Is the CCSD density matrix that of any state? CN₂O₃ (SMILES O=C=N[N+](=O)[O-]) with N2–O3 at 1.4 Å, (10e, 9o)

The model geometry is planar Cs, with these bond lengths in Å: C–O1 1.14; C–N1 1.20; N1–N2 1.38; N2–O2 1.18; N2–O3 1.19. Angles: O1–C–N1 180°, C–N1–N2 150°, O2–N2–N1 116°, O3–N2–N1 115°. Dihedral: C–N1–N2–O2 180°. From there N2–O3 is set to 1.4 Å, the pieces moving rigidly. H is the Coulomb Hamiltonian of 10 electrons in the 9 natural orbitals of a ¹A′ CASSCF/6-31G solution, with 17 inner orbitals (16 a′, 1 a″) kept full. This finite model is defined by its integrals in double precision, and its lower bounds say nothing about the continuum.

Orbitals (Cs labels; main atomic weights):
1 (a″): π(N–O); N2 2p 55%, O3 2p 19%
2 (a″): mixed π; O1 2p 72%, N1 2p 11%
3 (a′): mixed; O1 2p 67%, C 2p 14%
4 (a′): σ(N2–O3); O3 2p 45%, N2 2p 28%
5 (a″): nonbonding π; O3 2p 53%, O2 2p 46%
6 (a″): π*(N–O); N2 2p 38%, O2 2p 34%
7 (a′): σ*(N2–O3); O3 2p 46%, N2 2p 19%, N2 2s 16%
8 (a′): in-plane π*(C–O1, C–N1); C 2p 46%, O1 2p 18%, non-valence 13%
9 (a″): π*(C–O1, C–N1); C 2p 48%, N1 2p 18%, non-valence 16%

The determinant Φ with occupations |222220000⟩ lies at −370.9000 hartree. E is H's lowest singlet eigenvalue, in millihartree (mEh) from there, and −E will be called the correlation energy. Which positivity conditions do the CCSD moments break, and does that take the CCSD energy below E?

Energy bounds are rounded outwards (lower ones down, upper ones up), and the Hartree–Fock, MP2, CCSD and CCSD(T) energies towards E. The bounds' gaps, and the percentages that follow, come from the printed numbers.

⟨H⟩ is linear in the one- and two-electron density matrices (the moments), so its minimum under conditions that every state obeys is a lower bound, here certified in interval arithmetic. The minimizing moments are called the optimum. With annihilators a, occupations n = a†a and their total N, ⟨B†B⟩ ≥ 0 for any linear combination B of monomials aa (D), a†a† (Q) or a†a (G). For aaa (T1) or a†aa (T2), the three-electron terms cancel in ⟨B†B + BB†⟩ ≥ 0. The moments are spin-invariant, and obey the sum rules ⟨X(N − 10)⟩ = ⟨XS_z⟩ = 0 for X = 1 or a†a.

Full CI (2,676 ¹A′ functions) gives a state Ψ with the leading weights |222220000⟩ 0.852, |222202000⟩ 0.059, |211220011⟩ 0.011, |122121100⟩ 0.0092, |222020200⟩ 0.0086, |222111100⟩ 0.0085. Ψ proves E ≤ −202.562 and is numerically exact, so a lower bound's gap to that is its own slack. MP2, CCSD (iterated from the CISD amplitudes) and CCSD(T) are floating-point values for the same H, on the restricted Hartree–Fock solution that Φ relaxes to. Its HOMO–LUMO gap is 0.53 hartree. In mEh from Φ, it lies at −10.831, MP2 at −159.487, CCSD at −194.173 and CCSD(T) at −200.665.

The CCSD moments are symmetrized matrix elements between its left (Λ) and right states. They obey the sum rules and give its energy, but since the two states differ, squares need not be positive. Like the optima, they are uncertified. In this selection, n with no arrow counts both spins, and S is an orbital's spin.
rounded mean of | Ψ | CCSD | DQG+T1+T2 | DQG
n₁ | 1.970 | 1.971 | 1.969 | 1.962
n₂ | 1.959 | 1.962 | 1.958 | 1.954
n₃ | 1.957 | 1.959 | 1.956 | 1.953
n₄ | 1.944 | 1.949 | 1.941 | 1.934
n₅ | 1.857 | 1.893 | 1.856 | 1.848
n₆ | 0.175 | 0.137 | 0.176 | 0.189
n₇ | 0.058 | 0.052 | 0.060 | 0.070
n₈ | 0.043 | 0.041 | 0.044 | 0.047
n₉ | 0.039 | 0.036 | 0.040 | 0.043
a†₆↑a†₆↓a₅↓a₅↑ | −0.237 | −0.207 | −0.236 | −0.238
a†₇↑a†₇↓a₄↓a₄↑ | −0.098 | −0.097 | −0.101 | −0.104
a†₉↑a†₉↓a₂↓a₂↑ | −0.088 | −0.086 | −0.089 | −0.094
S₄·S₇ | −0.016 | −0.013 | −0.015 | −0.021
S₂·S₉ | −0.012 | −0.011 | −0.012 | −0.012

An eigenvalue is the least value of a condition's mean square over B with coefficients of norm 1. For the CCSD moments:
condition | eigenvalue | its operator B
D | −0.00016 | 0.86 a₇↓a₇↑ + 0.33 a₈↓a₇↑ − 0.33 a₈↑a₇↓ + 0.11 a₄↓a₄↑ − 0.10 a₆↓a₆↑ + …
Q | −0.00028 | 0.66 a†₅↑a†₅↓ + 0.46 a†₁↑a†₁↓ − 0.27 a†₄↑a†₄↓ − 0.26 a†₁↑a†₅↓ + 0.26 a†₁↓a†₅↑ + …
G | −0.00043 | 0.48 a†₄↑a₇↑ + 0.48 a†₄↓a₇↓ + 0.37 a†₁↑a₆↑ + 0.37 a†₁↓a₆↓ − 0.22 a†₅↑a₆↑ + …
T1 | −0.00023 | 0.79 a₆↓a₆↑a₅↑ + 0.48 a₆↓a₆↑a₁↑ − 0.18 a₉↑a₆↓a₁↑ − 0.15 a₉↑a₆↓a₅↑ + 0.13 a₉↓a₆↑a₁↑ + …
T2 | −0.0012 | 0.41 n₆↓a₆↑ − 0.25 n₅↓a₆↑ + 0.24 n₇↓a₆↑ − 0.23 a†₄↑a₇↑a₁↑ + 0.20 a†₆↓a₅↓a₅↑ + …

CCSD violates D, for example on orbitals 1 [π(N–O)], 6 [π*(N–O)] and 9 [π*(C–O1, C–N1)]. Take B₁ = a₉↑a₁↑ and B₂ = a₉↑a₆↑.
rounded mean of | Ψ | CCSD
B₁†B₁ = n₁↑n₉↑ | 0.01768 | 0.01677
B₂†B₂ = n₆↑n₉↑ | 0.00167 | 0.00001
B₁†B₂ = n₉↑a†₁↑a₆↑ | 0.00003 | 0.00088
In the last column the cross term's size exceeds the Cauchy–Schwarz limit √(0.01677×0.00001) = 0.00041. For B = B₁ − 13B₂, ⟨B†B⟩ = 0.01677 + 169×0.00001 − 26×0.00088 = −0.00442, against 0.29913 in Ψ.

CCSD violates Q, for example on orbitals 2 [mixed π] and 5 [nonbonding π]. For B = a†₂↑a†₅↑, B†B = (1−n₂↑)(1−n₅↑) = 1 − n₂↑ − n₅↑ + n₂↑n₅↑ has the mean 0.00127 in Ψ, but −0.00003 in CCSD.

CCSD violates G, for example on orbitals 5 [nonbonding π], 7 [σ*(N2–O3)] and 8 [in-plane π*(C–O1, C–N1)]. Take B₁ = a†₅↑a₇↑ and B₂ = a†₅↑a₈↑.
rounded mean of | Ψ | CCSD
B₁†B₁ = (1−n₅↑)n₇↑ = n₇↑ − n₅↑n₇↑ | 0.00492 | 0.00236
B₂†B₂ = (1−n₅↑)n₈↑ = n₈↑ − n₅↑n₈↑ | 0.00169 | 0.00012
B₁†B₂ = (1 − n₅↑)a†₇↑a₈↑ | 0.00071 | 0.00060
In the last column the cross term's size exceeds the Cauchy–Schwarz limit √(0.00236×0.00012) = 0.00053. For B = B₁ − 4B₂, ⟨B†B⟩ = 0.00236 + 16×0.00012 − 8×0.00060 = −0.00052, against 0.02628 in Ψ.

CCSD violates T1, for example on orbitals 1 [π(N–O)], 2 [mixed π], 5 [nonbonding π], 6 [π*(N–O)] and 9 [π*(C–O1, C–N1)]. Take B₁ = a₅↑a₂↑a₁↑, B₂ = a₉↑a₅↑a₁↑, B₃ = a₉↑a₆↑a₁↑ and B₄ = a₉↑a₆↑a₅↑ (braces are anticommutators).
rounded mean of | Ψ | CCSD
{B₁†, B₁} = n₁↑n₂↑n₅↑ + (1−n₁↑)(1−n₂↑)(1−n₅↑) = 1 − n₁↑ − n₂↑ − n₅↑ + n₁↑n₂↑ + n₁↑n₅↑ + n₂↑n₅↑ | 0.894673 | 0.913055
{B₂†, B₂} = n₁↑n₅↑n₉↑ + (1−n₁↑)(1−n₅↑)(1−n₉↑) | 0.016305 | 0.016682
{B₃†, B₃} = n₁↑n₆↑n₉↑ + (1−n₁↑)(1−n₆↑)(1−n₉↑) | 0.002131 | 0.000932
{B₄†, B₄} = n₅↑n₆↑n₉↑ + (1−n₅↑)(1−n₆↑)(1−n₉↑) | 0.000717 | 0.000497
{B₁†, B₂} = −[n₁↑n₅↑ − (1−n₁↑)(1−n₅↑)]a†₂↑a₉↑ = (1 − n₁↑ − n₅↑)a†₂↑a₉↑ | −0.000459 | −0.003525
{B₁†, B₃} = [n₁↑ + (1−n₁↑)]a†₂↑a†₅↑a₉↑a₆↑ = a†₂↑a†₅↑a₉↑a₆↑ | 0.000014 | 0.000010
{B₁†, B₄} = [n₅↑ + (1−n₅↑)]a†₁↑a†₂↑a₉↑a₆↑ = a†₁↑a†₂↑a₉↑a₆↑ | 0.005311 | 0.005466
{B₂†, B₃} = [n₁↑n₉↑ − (1−n₁↑)(1−n₉↑)]a†₅↑a₆↑ = −(1 − n₁↑ − n₉↑)a†₅↑a₆↑ | 0.000025 | −0.000383
{B₂†, B₄} = −[n₅↑n₉↑ − (1−n₅↑)(1−n₉↑)]a†₁↑a₆↑ = (1 − n₅↑ − n₉↑)a†₁↑a₆↑ | −0.000088 | −0.000871
{B₃†, B₄} = [n₆↑n₉↑ − (1−n₆↑)(1−n₉↑)]a†₁↑a₅↑ = −(1 − n₆↑ − n₉↑)a†₁↑a₅↑ | −0.000548 | −0.000634
For B = B₁ − 7B₂ − 69B₃ − 101B₄, the last column gives ⟨B†B + BB†⟩ = 0.913055 + 49×0.016682 + 4761×0.000932 + 10201×0.000497 + 14×0.003525 − 138×0.000010 − 202×0.005466 − 966×0.000383 − 1414×0.000871 − 13938×0.000634 = −0.256804, against 10.346792 in Ψ.

The lower bounds L are:
conditions | L | gap over −E | seconds
DQ | −2397.731 | 1084% | 0.6
DQG | −214.383 | 5.8% | 0.6
DQG+T1 | −208.542 | 3.0% | 1.4
DQG+T1+T2 | −204.096 | 0.76% | 12
Each comes with an identity ⟨H⟩ − L = a sum of squares, which holds for any moments that obey the sum rules. Split by condition, the certificates found give, in mEh:
certificate | moments | D | Q | G | T1 | T2 | rounding | ⟨H⟩ − L
DQ | Ψ | 98.388 | 2096.780 | – | – | – | 0.001 | 2195.169
DQ | CCSD | 90.340 | 2113.218 | – | – | – | 0.000 | 2203.558
DQG | Ψ | 0.751 | 1.736 | 9.331 | – | – | 0.003 | 11.821
DQG | CCSD | 0.851 | 2.666 | 16.692 | – | – | 0.001 | 20.210
DQG+T1 | Ψ | 0.137 | 0.331 | 4.105 | 1.406 | – | 0.001 | 5.980
DQG+T1 | CCSD | 0.099 | 0.809 | 10.980 | 2.481 | – | 0.000 | 14.369
DQG+T1+T2 | Ψ | 0.000 | 0.029 | 0.842 | 0.000 | 0.661 | 0.002 | 1.534
DQG+T1+T2 | CCSD | 0.000 | 0.406 | 2.859 | 0.000 | 6.658 | 0.000 | 9.923

CCSD is at least 8.389 mEh above E (about 4.1% of −E), although no state has its moments. CCSD(T) is at least 1.897 mEh above E (about 0.94% of −E). MP2 is at least 43.075 mEh above E (about 21% of −E).